⁵³Ca in the f7/2–p3/2–p1/2–f5/2 shell model with a Gaussian force, spin 5/2

⁵³Ca is modelled as 13 neutrons outside an inert ⁴⁰Ca core, in the finite basis of the orbits 0f7/2, 1p3/2, 1p1/2 and 0f5/2 at ε = 0, 2.1, 4 and 6.5 MeV. They interact only through the force v exp(−r₁₂²/(0.6 b)²), for oscillator orbitals of length b, with v = −48 MeV in spin singlets and −12 MeV in triplets. Bound E, the lowest of the 1,005 levels with spin I = 5/2.

Bounds are rounded outwards (lower ones down, upper ones up). Gaps come from the printed numbers, and each set of other percentages is rounded to sum to 100%, counting any unlisted rest.

Some diagonal elements of the interaction V, in MeV:
p3/2–p3/2, J = 0, 2: −1.07, −0.33
p3/2–p1/2, J = 1, 2: −0.08, −0.58
p3/2–f5/2, J = 1…4: −0.11, −0.15, −0.05, −0.40
p1/2–p1/2, J = 0: −0.58
p1/2–f5/2, J = 2, 3: −0.37, −0.06
f5/2–f5/2, J = 0, 2, 4: −1.16, −0.34, −0.16
Between J = 0 pairs in f7/2, p3/2, p1/2, f5/2, V ≈ [−1.48, −0.53, −0.36, −1.13; −0.53, −1.07, −0.70, −0.44; −0.36, −0.70, −0.58, −0.33; −1.13, −0.44, −0.33, −1.16].

Average over all determinants of (f7/2)⁸ (p3/2)⁴ (p1/2)¹. Pair counts times means of the unrounded V are 28·(−0.2963) for f7/2–f7/2, 32·(−0.1994) for f7/2–p3/2, 8·(−0.2114) for f7/2–p1/2, 6·(−0.4538) for p3/2–p3/2 and 4·(−0.3926) for p3/2–p1/2. With Σε = 12.4, this centroid, taken without regard to spin, is −8.26.

H is the sum over 78 pairs of V + (ε₁ + ε₂)/12, whose lowest eigenvalues are at least −2.578 (J = 0), −1.222 (J = 2), −0.749 (J = 4) and −0.672 (J = 0). So E ≥ 78·(−2.578) ≥ −201.09. By Sasaki's bound one pair state holds at most (13 − 1)/2 = 6 pairs, so filling the multiplets gives E ≥ 6·(−2.578) + 30·(−1.222) + 42·(−0.749) ≥ −83.59.

Minimizing ⟨H⟩ over two-body density matrices that obey necessary conditions gives a lower bound. Coupled to good angular momentum, the matrix has 94 entries, with ⟨I²⟩ = 35/4 (which fixes the spin only on average). D, Q and G require ⟨O†O⟩ ≥ 0 for O = aa, a†a† and a†a, and T1 and T2 require ⟨O†O + OO†⟩ ≥ 0 for a†a†a† and a†a†a, in blocks labelled by the rank of O. Where a row's optimum clearly violates a block not yet imposed, one is named.
conditions | blocks, largest size | E ≥ | gap | violated eigenvalue | time
D | 7, 8 | −120.94 | 3860% | G(1): −7.6 | 30 ms
DQ | 14, 8 | −28.73 | 755% | G(1): −2.5 | 60 ms
DG | 15, 13 | −8.73 | 81% | Q(0): −0.16 | 0.1 s
DQG | 22, 13 | −8.18 | 63% | T2(1/2): −0.024 | 0.1 s
+T1 | 31, 28 | −8.12 | 61% | T2(1/2): −0.014 | 0.3 s
+T2 | 41, 89 | −7.91 | 54% | – | 3 s
From above, diagonalization (6,352 states, 0.7 s) gives −6.31. So −7.91 ≤ E ≤ −6.31 MeV, with the lower bound from the +T2 row, whose own certificate isn't printed. Gaps to that upper bound are shares of 2.97 MeV, the depth of V's lowest eigenvalue.

In the trial state, the DQG certificate's squares make up its gap of 1.87 MeV (G 90%, Q 9%, D 1%). Of its 8 G blocks, these matter most. Listed, from unrounded values, are the lowest eigenvalue at the DQ optimum, the MeV lost if the block is dropped, its squares' value in the trial state, and the main transitions in its leading square.
block | eigenvalue | loss | value | transitions
(1) | −2.50 | 1.3 | 0.48 | 82% f5/2→f7/2, 6% f5/2→f5/2, 5% f7/2→f7/2
(3) | −1.82 | 0.33 | 0.84 | 57% f7/2→f7/2, 34% f5/2→f5/2
(2) | −1.89 | 0.27 | 0.33 | 71% f5/2→f7/2, 19% f5/2→p3/2
(4) | −1.38 | 0.035 | 0.03 | 85% f5/2→f7/2, 11% f5/2→p3/2

The orbits' occupations (uncertified), and the number of pairs in the fullest J = 0 state:
optimum | f7/2 | p3/2 | p1/2 | f5/2 | pairs
DQ | 6.16 | 2.84 | 1.00 | 3.00 | 13.79
DQG | 7.84 | 3.91 | 1.04 | 0.21 | 1.01
+T1 | 7.85 | 3.91 | 1.05 | 0.19 | 1.03
+T2 | 7.84 | 3.91 | 1.05 | 0.19 | 1.00
diagonalization | 7.96 | 3.89 | 0.11 | 1.04 | 1.06

The lowest level of each of these spins, with the same H, has these two lower bounds and upper bound:
I | DQG | +T2 | E ≤
1/2 | −8.74 | −8.61 | −8.56
3/2 | −8.54 | −8.37 | −6.78
5/2 | −8.18 | −7.91 | −6.31
7/2 | −7.65 | −7.24 | −5.09
9/2 | −6.94 | −6.38 | −4.26
11/2 | −6.04 | −5.31 | −2.48
13/2 | −4.98 | −4.04 | −2.24
Above the I = 1/2 level, I = 3/2 lies at 0.19 to 1.83, I = 5/2 lies at 0.65 to 2.30 and I = 7/2 lies at 1.32 to 3.52 MeV, and I = 9/2, 11/2 and 13/2 lie above it too. A mixture of the I = 1/2 and 13/2 trial states has the same ⟨I²⟩ as I = 5/2 and an energy of at most −7.50, so no further positivity condition could lift that spin's bound above that energy.